A moment bootstrap for the t–J model on the dimerized zigzag ladder at n = 2/3

Spin-½ electrons move on an infinite one-dimensional lattice with sites A and B in each cell, and the operators c are projected so that no site is doubly occupied. Each cell's bonds, with the far end's cell offset in brackets, are of three types:
  α (strong): A–B, with t = −1, J = 0.2
  β (weak): B–A(1), with t = −0.3, J = 0.02
  γ (second neighbours): A–A(1), B–B(1), with t = 0.2, J = 0.01
Each site has four bonds.

  H = Σ_bonds [−t T_ij + J(S_i·S_j − (1/4) n_i n_j)],

with T_ij = Σ_σ (c†_iσ c_jσ + h.c.), n_i = n_i↑ + n_i↓ and S_i the spin at i. There are n = 2/3 electrons per site, or 4/3 per cell, and e is the ground-state energy per site. Which families of operators raise the lower bound on e most?

Bounds on e are rounded outwards (lower ones down, upper ones up). Gaps and percentages come from the rounded bounds.

For any operators O_a, the matrix ⟨O_a† O_b⟩ is positive semidefinite. The expectation values (moments) of a ground state averaged over the symmetries of H obey this. So the least energy of all symmetric moments that do, and that have the given density, is a lower bound, which a sum of squares certifies. Sites are named by position, so B1 is site B of cell 1. The equation of motion
  [c↑(A1), H] = −0.2 [c↑(A0) + c↑(A2)] + 0.3 c↑(B0) + c↑(B1) − 0.0025 [n(A0) + n(A2)] c↑(A1) + 0.005([S(A0) + S(A2)]·σ c(A1))↑ + 0.1 n(A1) [c↑(A0) + c↑(A2)] − 0.2(S(A1)·σ [c(A0) + c(A2)])↑ − 0.005 n(B0) c↑(A1) + 0.01(S(B0)·σ c(A1))↑ − 0.15 n(A1) c↑(B0) + 0.3(S(A1)·σ c(B0))↑ − 0.05 n(B1) c↑(A1) + 0.1(S(B1)·σ c(A1))↑ − 0.5 n(A1) c↑(B1) + (S(A1)·σ c(B1))↑
suggests which O to try, with σ the Pauli matrices.

Positive density matrices on single bonds, kept throughout, give e ≥ −0.60667. At that optimum the amplitudes g = ⟨c†_i↑ c_j↑⟩ around a site have Σg² = 4 × 0.1667² ≈ 0.111, within Pauli's limit ⟨n↑⟩(1 − ⟨n↑⟩) = 0.333 × 0.667 ≈ 0.222. Operators are taken from windows: those of radius 0 to 2, counted in bonds, around the sites B0 A1 hold 2, 6 and 10 sites. Taking as O every c_i and c†_i in the largest window gives −0.54609. That optimum has Σg² = 0.167² + 0.153² + 2 × 0.099² ≈ 0.071. The site is empty, spin up or spin down with probabilities 0.333, 0.3335 and 0.3335, and Cauchy–Schwarz limits Σg² to 0.333 × 0.3335 ≈ 0.111. With windows of radius 0, 1 and 2 this bound is −0.60667, −0.55705 and −0.54609.

Upper bounds come from trial states. Uncorrelated sites, filled at random, have energy −1/75. A Fermi sea with one fixed spin direction on each site in a tripled cell (a net spin of 0.14 per site, densities that differ by up to 0.48 on equivalent sites) gives e ≤ −0.36001. Matrix-product states of bond dimension 16, 40 and 100 give e ≤ −0.45619, −0.45742 and −0.45767. A gap is the distance from a lower bound to −0.45767, relative to the energy −1/75 + 0.45767 ≈ 0.44434 gained over the uncorrelated sites.

Each round now tries every remaining family and keeps the best. One-site operators fill the window of radius 2, and the others that of radius 1, which has 9 bonds. Here a pair i, j is a bond; a triple i, j, k is any three connected sites; l is two bonds from i; ñ_i = n_i − 2/3. Adjoints and all spin components are included. The 5-site ρ is the density matrix of the sites A0 B0 A1 B1 A2. A ground state also has ⟨[H, O]⟩ = 0, which is tried for number-conserving O of low degree whose equation needs no new moments. Trials above a size limit were skipped. Each entry is the rise of the rounded lower bound, in percent of the distance 0.08842 from −0.54609 to the upper bound, and 0 stands for anything under 0.05.
family | new moments at first | round 1 | round 2 | round 3 | round 4
{n_i, S_i, c†_i c_j} | 104 | 57.7 | 5.4 | 1.0 | not tried
c_i c_j | 32 | 12.2 | 0 | 0 | 0
ñ_i c_j | 73 | 45.7 | 3.2 | 1.6 | not tried
S_i c_j | 111 | 70.8 | 7.7 | kept | kept
ñ_i ñ_j | 15 | 0 | 0 | 0 | 0
c†_i c_j c_k | 446 | 37.5 | 7.6 | 3.3 | kept
ñ_i ñ_j c_k | 176 | 45.1 | 1.9 | 1.4 | not tried
c_i c_l | 18 | 0 | 0 | 0 | 0
ñ_i c_l | 49 | 0.8 | 0 | 0.3 | not tried
S_i c_l | 68 | 3.5 | 0 | 1.6 | not tried
5-site ρ | 509 | 72.6 | kept | kept | kept
⟨[H, O]⟩ = 0 | 0 | no equations | 0 | 0.4 | 0.1
Once S_i c_j is in, the gain from S_i c_l grows from 0% to 1.6%. Most of what S_i c_j offered in round 1 is also supplied by 5-site ρ. Most of what {n_i, S_i, c†_i c_j} offered in round 1 is also supplied by 5-site ρ.

In the ladder each row adds to those above it. The last columns are some uncertified means at one optimum. Sums and limits use their unrounded values.
added | moments | largest matrix | seconds for this solve alone | lower bound | gap | T_ij on α | S_i·S_j on α | T_ij on β | T_ij on γ | S_i·S_j on γ | Σg² | its Cauchy–Schwarz limit
bonds only | 10 | 2 | <0.1 | −0.60667 | 34% | −0.667 | −0.250 | −0.667 | 0.667 | −0.250 | 0.111 | 0.111
c_i | 20 | 10 | <0.1 | −0.54609 | 20% | −0.667 | −0.250 | −0.611 | 0.397 | −0.351 | 0.071 | 0.111
5-site ρ | 529 | 30 | 0.4 | −0.48188 | 5.4% | −0.617 | −0.220 | −0.477 | 0.333 | −0.064 | 0.052 | 0.111
S_i c_j | 569 | 30 | 0.5 | −0.47504 | 3.9% | −0.626 | −0.212 | −0.453 | 0.299 | −0.055 | 0.048 | 0.111
c†_i c_j c_k | 840 | 100 | 2 | −0.47213 | 3.3% | −0.625 | −0.213 | −0.444 | 0.294 | −0.056 | 0.048 | 0.111
⟨[H, O]⟩ = 0 | 840 | 100 | 2 | −0.47203 | 3.2% | −0.621 | −0.216 | −0.447 | 0.299 | −0.055 | 0.048 | 0.111
A spin with four neighbours has Σ_j S_i·S_j ≥ −1.5. In the row 'c_i', a site holds a spin with probability 0.667, which allows −1.001, yet the sum is −1.223. The later rows respect this to 0.01.

From the bound −0.47203 after round 4, leaving out c_i costs 0.00985; S_i c_j costs 0.00298; 5-site ρ costs 0.00287; c†_i c_j c_k costs 0.00268; ⟨[H, O]⟩ = 0 costs 0.00010.

The gap 0.01436 of the best bound splits among the terms of H by the difference of their uncertified means:
term | coefficient per site | mean in the bound | in the best trial state | part of the gap
T_ij on α bonds | 0.5 | −0.62087 | −0.62025 | 0.00031
T_ij on β bonds | 0.15 | −0.44745 | −0.40343 | 0.00660
T_ij on γ bonds | −0.2 | 0.29897 | 0.26152 | 0.00749
Six smaller terms, not listed, make up −0.00005. These approximate parts add up to 0.01435.

Result: −0.47203 ≤ e ≤ −0.45767, a gap of 3.2%. The best mean-field energy found, −0.36001, is too high by 0.09766 to 0.11202.